Sturmian bounds for LiHeH⁵⁺ as a bent triatomic

Nuclei 1–3, of charges 3, 2, 1, are fixed in the xy plane with R₁₂ = 0.8, R₂₃ = 0.8 and an angle of 150° at 2, which the x axis bisects. An electron in ℝ³, at distances r₁, r₂, r₃ from them, has H = −½Δ − 3/r₁ − 2/r₂ − 1/r₃ in atomic units. We enclose its ground energy E.

Bounds are rounded outwards (lower ones down, upper ones up), and the ratios Mv/v up for E's lower bound and down for its upper one. Gaps and percentages of −E come from the printed bounds.

The point group is Cs, and no two sites are equivalent. The table gives the distances Rᵢⱼ, the potential of the other charges Zⱼ, and ⟨H⟩ (rounded up) in each nucleus's own 1s orbital. Distances, overlaps and matrices are shown rounded, but used unrounded.
site | to 1 | to 2 | to 3 | Σ Zⱼ/Rᵢⱼ | 1s energy
1 | 0 | 0.8 | 1.55 | 3.15 | −7.57
2 | 0.8 | 0 | 0.8 | 5.00 | −6.47
3 | 1.55 | 0.8 | 0 | 4.44 | −3.80
Site 1 gives E ≤ −7.57, and merging all 6 units of charge gives E ≥ −18.

In the inner product of −½Δ + k²/2, k/rᵢ = Σₙ Pᵢₙ/n, where Pᵢₙ projects on the n² Sturmians of shell n about site i (hydrogen orbitals, all with exponent k). So H ≥ −k²/2 exactly when K = Σ ZᵢPᵢₙ/n is at most k (Birman–Schwinger). Past shell N, replacing 1/n by 1/(N+1) raises K and gives a lower bound on E, while replacing it by 0 gives an upper bound. As Σₙ Pᵢₙ = 1, either leaves a finite matrix.

For N = 1, K ≤ 3 + ½Σ ZᵢPᵢ₁, and that sum's nonzero eigenvalues are those of Mᵢⱼ = S(Rᵢⱼ)Zⱼ, with the overlap S(R) = (1+kR)e^(−kR). For a positive v, the top one lies between the least and greatest (Mv)ᵢ/vᵢ (Collatz–Wielandt). At k = 4.6, S(0.8) = 0.118 and S(1.55) = 0.0066. Here are M and a v:
M | 1 | 2 | 3 | v | Mv/v
1 | 3 | 0.236 | 0.007 | 2 | 3.122
2 | 0.354 | 2 | 0.118 | 1 | 2.827
3 | 0.020 | 0.236 | 1 | 1 | 1.276
So K ≤ 3 + 3.122/2 ≤ 4.6, and E ≥ −10.58.
For the upper bound, K ≥ Σ ZᵢPᵢ₁. At k = 3.3, S(0.8) = 0.260 and S(1.55) = 0.037. Here are M and a v:
M | 1 | 2 | 3 | v | Mv/v
1 | 3 | 0.520 | 0.037 | 7 | 3.302
2 | 0.779 | 2 | 0.260 | 4 | 3.428
3 | 0.112 | 0.520 | 1 | 1 | 3.858
So K reaches 3.302 ≥ 3.3, and E ≤ −5.445.

More shells, with k tuned, give these bounds in interval arithmetic. Only functions invariant under Cs are needed, as the ground state is positive.
N | functions | tail 6/(N+1) | lower | upper | gap/(−E) | time
1 | 3 | 3 | −10.4 | −5.5 | 61% | 10 ms
2 | 12 | 2 | −8.70 | −6.78 | 24% | 10 ms
3 | 30 | 3/2 | −8.28 | −7.46 | 10% | 10 ms
4 | 60 | 6/5 | −8.13 | −7.72 | 5.1% | 10 ms
6 | 168 | 6/7 | −8.05 | −7.89 | 2.0% | 30 ms
8 | 360 | 2/3 | −8.014 | −7.941 | 0.92% | 70 ms
12 | 1092 | 6/13 | −7.997 | −7.969 | 0.35% | 0.9 s
14 | 1680 | 2/5 | −7.993 | −7.974 | 0.24% | 2.6 s
From N = 8 to 14 the gap falls like N^−2.4. The upper bound passes site 1's −7.57 by N = 4. An uncertified Ritz calculation in 183 Gaussians gives −7.986.

A cut only misprices the weight beyond it. Here, uncertified, are the N = 14 trial state's weights ⟨Pᵢₙ⟩ in percent, the Gaussians' ⟨1/rᵢ⟩ = −∂E/∂Zᵢ, and the same derivative of the N = 2 lower bound.
site | n=1 | 2 | 3 | 4 | 5 | 6 | n>6 | ⟨1/rᵢ⟩ | at N=2
1 | 78.1 | 14.7 | 4.8 | 1.1 | 0.5 | 0.2 | 0.6 | 2.71 | 3.40
2 | 29.9 | 31.2 | 21.2 | 6.1 | 3.8 | 1.9 | 5.9 | 1.71 | 1.79
3 | 1.4 | 8.7 | 22.9 | 26.0 | 14.6 | 6.9 | 19.5 | 0.794 | 1.24
So ⟨−½Δ⟩ ≈ −7.986 + 3×2.71 + 2×1.71 + 0.794 ≈ 4.4. Cutting only some sites from 8 shells to 2 drops the lower bound from −8.014 to −8.352 for {3} (4.2% of −E), −8.238 for {2} (2.8%) and −8.056 for {1} (0.53%).

Changing the charge of {2}, at N = 8:
charge | E
0.5 | [−5.818, −5.744]
1 | [−6.490, −6.414]
1.5 | [−7.213, −7.136]
2 | [−8.014, −7.941]
2.5 | [−8.945, −8.876]
3 | [−10.086, −10.013]
E is concave in it, with slope −⟨1/r₂⟩. So the chords from 2 to 1.5 and 2.5 prove 1.4 ≤ ⟨1/r₂⟩ ≤ 2.01.